One proton and seven neutrons in the 0f7/2 shell with a schematic force: bounds on the lowest T = 3 level

One proton and seven neutrons occupy one j = 7/2 orbit, a finite basis of 16 states. In MeV,
H = −2 n₀ − 2 n₁ − 2 n₂ + 2 n₄ + 3 n₅ + n₆ + 2 n₇,
where n_J counts the pairs of angular momentum J = 0, …, 7 (isospin 1 for even J, 0 for odd). Bound E, the lowest of the seven levels with isospin T = 3 and any total spin I.

After allowing for any numerical error, bounds are rounded outwards (lower ones down, upper ones up), and the certificate's collected terms down. Gaps and percentages come from the printed numbers.

⟨H⟩ depends only on the mean n_J ≥ 0, so minimizing it under any conditions that every state obeys bounds E from below. There are 8·7/2 = 28 pairs, so E ≥ 28·(−2) = −56. Written as a sum over pairs, T² fixes Y = n₀ + n₂ + n₄ + n₆ at T(T + 1)/2 + 3·8·6/8 = 24. These sum rules still give −56.00, at n₀ = 24 and n₁ = 4.

The square of the rank-k multipole operator (k = 1, …, 7) can't be negative. Recoupled into pairs, it is G_k = 8 + 2 Σ R_k(J) n_J ≥ 0, with R_k(J) = −8(−1)^J{7/2 7/2 J; 7/2 7/2 k} (a 6j symbol). The isovector one (k ≥ 1) is G′_k = 24 + 2 (Σ_(J even) − 3 Σ_(J odd)) R_k(J) n_J ≥ 0. The SO(5) quasi-spin Casimir gives n₀ = [(8 − v)(14 − v)/4 + t(t + 1) − 12]/8 at seniority v and reduced isospin t. State counting allows (v, t) = (2, 1) and (2, 0), with n₀ = 1 and 3/4, so 3/4 ≤ n₀ ≤ 1.

Of these 16 inequalities the minimum violates nine. Each step imposes the violated one that raises the bound most. Only the closest runners-up are named, and bounds come from the unrounded minima.
1. G₁ = 8 − (126 n₀ + 118 n₁ + 102 n₂ + 78 n₃ + 46 n₄ + 6 n₅ − 42 n₆ − 98 n₇)/63 is −47.5 there. Imposing G₁ ≥ 0 gives E ≥ −7.67, at n₂ = 119/9, n₆ = 97/9 and n₇ = 4. In its place, G₇ (which was −34) would give −29.59, G′₇ (which was −43) would give −42.52 and G₃ (which was −45) would give no gain.
2. G₃ = 8 − (462 n₀ + 286 n₁ + 22 n₂ − 186 n₃ − 202 n₄ + 6 n₅ + 238 n₆ − 98 n₇)/231 is −8/3 there. Imposing G₃ ≥ 0 gives E ≥ −2.00, at n₂ = 12, n₄ = 2, n₆ = 10 and n₇ = 4. In its place, G₄ (which was −7.4) would give −6.28, G₇ (which was −4.4) would give −6.93 and n₀ ≥ 3/4 would give −7.30.
3. G₄ = 8 + (1386 n₀ + 506 n₁ − 462 n₂ − 606 n₃ + 154 n₄ + 618 n₅ − 462 n₆ + 98 n₇)/693 is −5.66 there. Imposing G₄ ≥ 0 gives E ≥ 4.83, at n₀ = 7/5, n₂ = 407/45, n₄ = 229/55, n₆ ≈ 9.39 and n₇ = 4. In its place, G₇ (which was −3.5) would give 4.28.
4. G₇ = 8 − (12870 n₀ − 10010 n₁ + 6006 n₂ − 2730 n₃ + 910 n₄ − 210 n₅ + 30 n₆ − 2 n₇)/6435 is −3.87 there. Imposing G₇ ≥ 0 gives E ≥ 8.45, at n₀ ≈ 0.784, n₁ ≈ 0.945, n₂ ≈ 7.60, n₄ ≈ 5.38, n₆ ≈ 10.23 and n₇ ≈ 3.06. In its place, G′₁ (which was −8.9) would give 7.31.
5. G₆ = 8 + (858 n₀ − 286 n₁ − 286 n₂ + 442 n₃ − 286 n₄ + 106 n₅ − 22 n₆ + 2 n₇)/429 is −0.23 there. Imposing G₆ ≥ 0 gives E ≥ 8.63, at n₀ = 9/11, n₁ = 10/11, n₂ ≈ 7.50, n₃ ≈ 0.0826, n₄ ≈ 5.40, n₆ ≈ 10.28 and n₇ ≈ 3.01.
Now all 16 hold. For a certificate, subtract the conditions with rounded multipliers, collect terms, and give all 28 pairs the lowest coefficient:
H ≥ H − 1.1002 G₁ − 1.3139 G₃ − 0.80322 G₄ − 1.3056 G₇ − 0.81472 G₆ − 2.5903 (Y − 24)
≥ 19.4660 − 0.3868 n₀ − 0.3869 n₁ − 0.3868 n₂ − 0.3868 n₃ − 0.3867 n₄ + 2.1787 n₅ − 0.3868 n₆ − 0.3867 n₇
≥ 19.4660 − 28·0.3869 ≥ 8.63.
Leaving out one group at a time, the linear program falls to −6.88 without the odd-rank G_k and to 8.27 without the even-rank G_k, and can spare seniority or the G′_k.

Trial states in this sector bound E from above. The best T = 3 vector in 8 determinants (20 ms), with n_J ≈ 0.75, 0.39, 4.70, 0.89, 7.37, 0.88, 11.17, 1.84, gives E ≤ 20.55. The best vector's excess of 11.92 MeV over 8.63 comes from the certificate's terms (multiplier times value in the unrounded state), led by 1.3056·2.03 for G₇ (22%), 1.3139·1.97 for G₃ (22%), 2.5656·0.876 for n₅ (19%), 1.1002·1.90 for G₁ (18%) and 0.81472·1.75 for G₆ (12%).

For O of the form a†a†a† (T1) or a†a†a (T2), the three-body terms of O†O + OO† ≥ 0 cancel, which leaves 37 matrix conditions on the n_J, of size ≤ 8. Step 5 violates 15, above all T2 at rank 9/2 and isospin 1/2. That one implies 25 n₀ + 54 n₁ − 36 n₂ + 160 n₃ − 7 n₄ + 65 n₅ + 18 n₆ − 56 n₇ ≥ 0, where step 5 has −209, and this cut alone gives 11.14. With all 37, a minimum (uncertified) has n_J ≈ 0.85, 0.57, 5.92, 0.73, 6.74, 0.62, 10.49, 2.08.
conditions | E ≥ | gap | time
sum rules | −56.00 | 1531% | <1 ms
linear program | 8.63 | 238% | 2 ms
+ T1 | 14.11 | 129% | 30 ms
+ T2 | 15.33 | 104% | 50 ms
Gaps to the upper bound are shares of the 5 MeV spread of the pair energies. So 15.33 ≤ E ≤ 20.55 MeV, with the lower bound from the T2 row, whose own certificate isn't printed.

For 8 nucleons, each isospin has its own value of Y, and so its own two lower bounds and upper bound:
T | levels | linear program | + T1, T2 | E ≤
0 | 134 | −2.34 | 10.20 | 13.89
1 | 184 | −1.01 | 10.74 | 14.28
2 | 64 | 2.14 | 12.57 | 14.77
3 | 7 | 8.63 | 15.33 | 20.55
4 | 1 | 19.00 | 19.00 | 19.01
The best trial state has T = 0, but these figures don't exclude T = 1 or 2 as the lowest.